14 quantum particles joined as two 5-cliques linked through 4 particles: bounds from springs

14 distinguishable particles of mass 1, except that numbers 1, 2, 3, 4, 11, 12, 13 and 14 have mass 2, move in the two-dimensional continuum at zero total momentum. They are bonded along 1–2, 1–3, 1–4, 1–5, 2–3, 2–4, 2–5, 3–4, 3–5, 4–5, 5–6, 6–7, 7–8, 8–9, 9–10, 10–11, 10–12, 10–13, 10–14, 11–12, 11–13, 11–14, 12–13, 12–14, 13–14, and H = Σpᵢ²/2mᵢ + Σ_bonds v(r), with ħ = 1. Bound the ground-state energy E for v = −1/√r and v = r.

Bounds are rounded outwards (lower ones down, upper ones up), and the constants in their formulas in the safe direction. Percentages come from the printed numbers.

If the kinetic energy is at least Σap², with each p conjugate to its bond, then E is at least the sum of the lowest levels e(a) of ap² + v. The naive split divides each particle's 1/2m equally among its bonds. Any springs kr²/2 on the bonds give a split that wastes nothing: if their ground state has ⟨r²⟩ = D on a bond, then a = kD²/2 and p = Σₗ⟨rₗ·r⟩pₗ/⟨r²⟩ (optimized Hall–Post). In the tables D, a and e are rounded down in turn, and sums count each bond of a row. For k = 1 the normal modes' z = ω² solve (2z − 5)⁶(2z³ − 17z² + 34z − 11)(2z⁴ − 21z³ + 64z² − 53z + 2) = 0, and are 0.0396, 0.400, 1.27, 2.43, 2.50, 2.50, 2.50, 2.50, 2.50, 2.50, 3.51, 5.68, 5.69, so Σω = ΣD ≈ 19.6.
bonds | naive a | D | a
1–2, 1–3, 1–4, 2–3, 2–4, 3–4, 11–12, 11–13, 11–14, 12–13, 12–14, 13–14 | 1/16 + 1/16 = 1/8 | 0.63245 | 0.19999
1–5, 2–5, 3–5, 4–5, 10–11, 10–12, 10–13, 10–14 | 1/16 + 1/10 = 13/80 | 0.74189 | 0.27520
5–6, 9–10 | 1/10 + 1/4 = 7/20 | 1.16777 | 0.68184
6–7, 8–9 | 1/4 + 1/4 = 1/2 | 1.25753 | 0.79069
7–8 | 1/4 + 1/4 = 1/2 | 1.26496 | 0.80006

For v = −1/√r, scaling gives e(a) ≥ −0.645655/a^(1/3). The best springs obey k ∝ 1/D^(5/4), solved by iteration (0.2 s) and rounded.
bond | naive e | e at k = 1 | tuned k | D | a | e
1–2 (×12) | −1.292 | −1.1041 | 1 | 0.6523 | 0.2127 | −1.0817
1–5 (×8) | −1.184 | −0.9927 | 0.7 | 0.8682 | 0.2638 | −1.0068
5–6 (×2) | −0.917 | −0.7336 | 0.17 | 2.6739 | 0.6077 | −0.7623
6–7 (×2) | −0.814 | −0.6983 | 0.12 | 3.5649 | 0.7625 | −0.7068
7–8 | −0.814 | −0.6955 | 0.11 | 3.7613 | 0.7781 | −0.7020
Summing over bonds gives E ≥ −29.252 (naive), −24.7501 (k = 1) and −24.6750 (tuned k). Parabolas α + 0.655 kr²/2 that touch v lie above it, so envelope theory gives Σα + Σω ≤ −30.087 + 14.869 × √0.655, and E ≤ −18.053. A Gaussian with variances sD has ⟨H⟩ ≤ 3.7173/s − 26.150/s^(1/4), so E ≤ −23.673 at s = 0.471. Write it as exp(−ρ²/4s). Any function of this hyperradius ρ sees at most −0.57190∇² − 58.330/√ρ in 26 dimensions, the operator that reproduces those terms, so E ≤ −23.763.
Thus −24.6750 ≤ E ≤ −23.763. Relative to the best upper bound, the three splits fall short by 23%, 4.2% and 3.8%, and the envelope misses by 24%. Tuning the springs closes 8% of the gap left at k = 1.

For v = r, scaling gives e(a) ≥ 1.73721 a^(1/3). The best springs obey k ∝ 1/√D, solved by iteration (0.2 s) and rounded.
bond | naive e | e at k = 1 | tuned k | D | a | e
1–2 (×12) | 0.868 | 1.01590 | 1 | 0.63822 | 0.20366 | 1.02208
1–5 (×8) | 0.947 | 1.12997 | 0.91 | 0.77379 | 0.27243 | 1.12617
5–6 (×2) | 1.224 | 1.52901 | 0.67 | 1.40584 | 0.66208 | 1.51410
6–7 (×2) | 1.378 | 1.60640 | 0.64 | 1.56747 | 0.78622 | 1.60336
7–8 | 1.378 | 1.61272 | 0.63 | 1.58987 | 0.79622 | 1.61013
Summing over bonds gives E ≥ 24.574 (naive), 29.11410 (k = 1) and 29.11937 (tuned k). Parabolas α + 1.35 kr²/2 that touch v lie above it, so envelope theory gives Σα + Σω ≤ 10.552 + 18.184 × √1.35, and E ≤ 31.680. A Gaussian with variances sD has ⟨H⟩ ≤ 4.5460/s + 28.526 √s, so E ≤ 29.229 at s = 0.467. Functions of its hyperradius see at most −0.69939∇² + 5.6485 ρ in 26 dimensions, so E ≤ 29.216.
Thus 29.11937 ≤ E ≤ 29.216. Relative to the best upper bound, the three splits fall short by 16%, 0.35% and 0.33%, and the envelope misses by 8.4%. Tuning the springs closes 5% of the gap left at k = 1.